A relativistic kinetic energy with a linear potential in three dimensions

(a) A particle in three dimensions has H = √(p² + M²) + V with M = 0 and V = r/4 (ħ = c = 1). Enclose its lowest energy E₀ with angular momentum ℓ = 2.
(b) As in (a), with M = 1/2.
(c) As in (a), with M = 2.

Bounds are rounded outwards (lower ones down, upper ones up), and Kato's constant is rounded down. Gaps and percentages come from the rounded numbers as printed.

(a) Writing ψ = r²Yf(r), with Y a spherical harmonic, makes f a radial function in 7 dimensions, on which |p| acts as it does there. As e^(−t|p|) preserves positivity, Barta's |p| ≥ (|p|φ)/φ holds for φ > 0. On the Poisson kernel b(b² + r²)^(−4), and on its integral over b, |p| acts as −∂/∂b.

Kato's inequality has the constant 8/π > 5/2 here, so |p| ≥ (5/2)/r. With U = V + (5/2)/r,
  r(U − 30/19) = r²/4 − 30r/19 + 5/2 = (1/4)(r − 60/19)² + 5/722 ≥ 0
so E₀ ≥ 30/19 > 1.578.

φ = (100/9 + r²)^(−3) gives |p| ≥ 20/(100/9 + r²). With U = V + 20/(100/9 + r²),
  (9r² + 100)(U − 173/100) = 9r³/4 − 1557r²/100 + 25r + 7 = (9/4)r(r − 18/5)² + (63/100)(r − 10/3)² + r/25 ≥ 0
so E₀ ≥ 173/100 = 1.73.

φ = (16 + r²)^(−4) gives |p| ≥ (28 − r²/4)/(16 + r²). With U = V + (28 − r²/4)/(16 + r²),
  (r² + 16)(U − 7/4) = r³/4 − 2r² + 4r = (1/4)r(r − 4)² ≥ 0
so E₀ ≥ 7/4 = 1.75.

Upper bound. The state f = e^(−a²r²/2) has ⟨H⟩ = 16a/(5√π) + 4/(5√π·a). That is least near a = 0.500, and a = 1/2 gives E₀ ≤ 8/(5√π) + 8/(5√π) = 16/(5√π) < 1.806.

So 1.750 ≤ E₀ ≤ 1.806, a gap of 3.1% of the height above M + min V (1.80). Numerically (uncertified) E₀ ≈ 1.7957. On the same scale the lower bounds 1.578, 1.730 and 1.750 miss it by 12%, 3.7% and 2.5%, and the upper by 0.57%.

(b) By Cauchy–Schwarz, √(p² + M²) ≥ k|p| + M√(1 − k²) for 0 ≤ k ≤ 1.

Kato's inequality has the constant 8/π > 5/2 here, so |p| ≥ (5/2)/r. With k = 4/5 and U = V + (4/5)((5/2)/r),
  r(U − 24/17) = r²/4 − 24r/17 + 2 = (1/4)(r − 48/17)² + 2/289 ≥ 0
so E₀ ≥ 24/17 + 3/10 = 291/170 > 1.711.

φ = (9 + r²)^(−3) gives |p| ≥ 18/(9 + r²). With k = 12/13 and U = V + (12/13)(18/(9 + r²)),
  (r² + 9)(U − 331/200) = r³/4 − 331r²/200 + 9r/4 + 4473/2600 = (1/4)r(r − 18/5)² + (29/200)(r − 99/29)² + 288/9425 ≥ 0
so E₀ ≥ 331/200 + 5/26 = 4803/2600 > 1.847.

φ = (361/25 + r²)^(−4) gives |p| ≥ (133/5 − 5r²/19)/(361/25 + r²). With k = 12/13 and U = V + (12/13)((133/5 − 5r²/19)/(361/25 + r²)),
  (25r² + 361)(U − 67/40) = 25r³/4 − 94745r²/1976 + 361r/4 + 4769/520 = (25/4)r(r − 39/10)² + (1585/1976)(r − 3)² + r/3952 + 9643/4940 ≥ 0
so E₀ ≥ 67/40 + 5/26 = 971/520 > 1.867.

Upper bound. The state f = e^(−a²r²/2) has ⟨H⟩ ≤ √(7a²/2 + 1/4) + 4/(5√π·a), by concavity of the root. That is least near a = 0.521, and a = 1/2 gives E₀ ≤ 3√2/4 + 8/(5√π) < 1.964.

So 1.867 ≤ E₀ ≤ 1.964, a gap of 6.8% of the height above M + min V (1.43). Numerically (uncertified) E₀ ≈ 1.9314. On the same scale the lower bounds 1.711, 1.847 and 1.867 miss it by 15%, 5.9% and 4.5%, and the upper by 2.3%.

(c) Kato's inequality has the constant 8/π > 5/2 here, so |p| ≥ (5/2)/r. With k = 5/13 and U = V + (5/13)((5/2)/r),
  r(U − 49/50) = r²/4 − 49r/50 + 25/26 = (1/4)(r − 49/25)² + 37/32500 ≥ 0
so E₀ ≥ 49/50 + 24/13 = 1837/650 > 2.826.

φ = (25/4 + r²)^(−3) gives |p| ≥ 15/(25/4 + r²). With k = 3/5 and U = V + (3/5)(15/(25/4 + r²)),
  (4r² + 25)(U − 91/68) = r³ − 91r²/17 + 25r/4 + 173/68 = (r − 17/6)²(r + 16/51) + 47/1836 ≥ 0
so E₀ ≥ 91/68 + 8/5 = 999/340 > 2.938.

φ = (9 + r²)^(−4) gives |p| ≥ (21 − r²/3)/(9 + r²). With k = 3/5 and U = V + (3/5)((21 − r²/3)/(9 + r²)),
  (r² + 9)(U − 337/250) = r³/4 − 387r²/250 + 9r/4 + 117/250 = (1/4)r(r − 16/5)² + (13/250)(r − 3)² + r/500 ≥ 0
so E₀ ≥ 337/250 + 8/5 = 737/250 = 2.948.

Upper bound. The state f = e^(−a²r²/2) has ⟨H⟩ ≤ √(7a²/2 + 4) + 4/(5√π·a), by concavity of the root. That is least near a = 0.673, and a = 2/3 gives E₀ ≤ 5√2/3 + 6/(5√π) < 3.035.

So 2.948 ≤ E₀ ≤ 3.035, a gap of 8.5% of the height above M + min V (1.02). Numerically (uncertified) E₀ ≈ 3.0247. On the same scale the lower bounds 2.826, 2.938 and 2.948 miss it by 19%, 8.5% and 7.5%, and the upper by 1.0%.